The saturation field of the spin-1 Heisenberg trimerized chain with biquadratic exchange

Each cell n ∈ ℤ has spins aₙ, bₙ and cₙ of length 1 (ħ = 1), and

H = H₀ − h Sᶻ_total, with H₀ = Σₙ [−aₙ·bₙ − bₙ·cₙ + cₙ·aₙ₊₁ + 2 [(aₙ·bₙ)² + (bₙ·cₙ)²] − 2 (cₙ·aₙ₊₁)²].

Bracket h_sat, the least h at which the polarized state is a ground state.

Bounds, and their ratios to the one-magnon threshold h₁, are rounded outwards (lower ones down, upper ones up), but values after ≈ are rounded to the nearest. Those ratios and the excesses come from the printed numbers.

The polarized state has ⟨H₀⟩ = −2 × 1 + 1 + 2 × 2 × 1 − 2 × 1 = 1 per cell. A magnon (one spin lowered by a step) of momentum k costs an eigenvalue of h + T, where the Hermitian matrix T has

T_aa = 0, T_bb = 2, T_cc = 0, T_ab = −1, T_ac = e^(−ik), T_bc = −1.

With u = cos k, det(h + T) = h³ + 2h² − 3h + 2u − 2. This is h(h + 3)(h − 1) at k = 0 and (h + 1)(h² + h − 4) at k = π. Over all k, the largest root in h occurs at k = π. Below it a magnon lowers the energy, so h_sat ≥ h₁ = (−1 + √17)/2 ≈ 1.56155.

N magnons that change H₀ by E prove h_sat ≥ −E/N. A site named twice is lowered twice. On Bloch sums of the magnon pairs a₁a₁, a₁b₁, c₁c₁ and c₁a₂ with momentum 0, H₀ changes by [[0, −3, −2, 3], [−3, 3, 0, 0], [−2, 0, 0, 3], [3, 0, 3, −1]], with lowest level at most −6.0750, so h_sat ≥ 3.0375, above h₁. Each row below limits the span from the first magnon to the last, in sites ordered a₁, b₁, c₁, a₂, …, which cramps the larger N.

N | greatest span | states | momentum | mean span | h_sat ≥ | above h₁?
2 | 48 | 147 | 0 | 0.5 | 3.2970 | yes
3 | 24 | 972 | π | 4.2 | 2.7383 | yes
4 | 12 | 1290 | 0 | 4.4 | 3.2993 | yes
5 | 8 | 1134 | π | 6.2 | 2.9552 | yes
6 | 6 | 648 | 0 | 5.6 | 2.7182 | yes

The four magnons favour c₁a₂c₂a₃ (9.2%), a₁a₁c₁a₂ (7.2%) and c₁a₂c₂c₂ (7.2%), with the rest spread over other configurations. A matrix-product state of bond dimension 16 has ⟨H₀⟩ ≤ −5.62271 and ⟨Sᶻ⟩ ≥ 1.00000 per cell, which gives h_sat ≥ (1 + 5.62271)/(3 − 1.00000) ≥ 3.3113.

From above, H is the sum of the translates of

K = −a₁·b₁ − b₁·c₁ + c₁·a₂ + 2 [(a₁·b₁)² + (b₁·c₁)²] − 2 (c₁·a₂)² − h[(1/2) (aᶻ₁ + aᶻ₂) + bᶻ₁ + cᶻ₁],

whose polarized state lies below all its states with 1, 2, 3 and 4 magnons beyond h ≈ 2.783, 6.2402, 4.034 and 2.852 respectively (no larger number needs more than the highest of these), so h_sat ≤ 6.241. Longer runs of sites, and added terms that cancel between translates, give these upper bounds:

best cluster tried of each length | equal shares | best terms added | excess over 3.3113 | time
a₁…a₂ | 6.241 | 3.399 | 2.6% | 0.1 s
a₁…b₂ | 5.338 | 3.328 | 0.50% | 0.3 s
b₁…a₃ | 3.950 | 3.322 | 0.32% | 2 s

So 3.3113 ≤ h_sat ≤ 3.322, which is 2.1 to 2.2 times h₁. The lower bound comes from the matrix-product state, and the upper from the row b₁…a₃, by separate certificates that are not printed.

With coupling g on (cₙ·aₙ₊₁)², and 2, 3 and 4 magnons kept within spans of only 32, 16 and 10 sites, which can understate or hide their binding:

g | h₁ | reached at | from 2 to 4 magnons | best upper bound on b₁…a₃
−0.5 | (−1 + √17)/2 ≈ 1.5616 | k = π | 1.5731 (N = 2) | 1.6015
−1 | (−1 + √17)/2 ≈ 1.5616 | k = π | 2.0050 (N = 4) | 2.0553
−3 | (−1 + √17)/2 ≈ 1.5616 | k = π | 4.7053 (N = 2) | 4.7070
−4 | (−1 + √17)/2 ≈ 1.5616 | k = π | 6.1470 (N = 2) | 6.1478
−6 | (−1 + √17)/2 ≈ 1.5616 | k = π | 9.0741 (N = 2) | 9.0744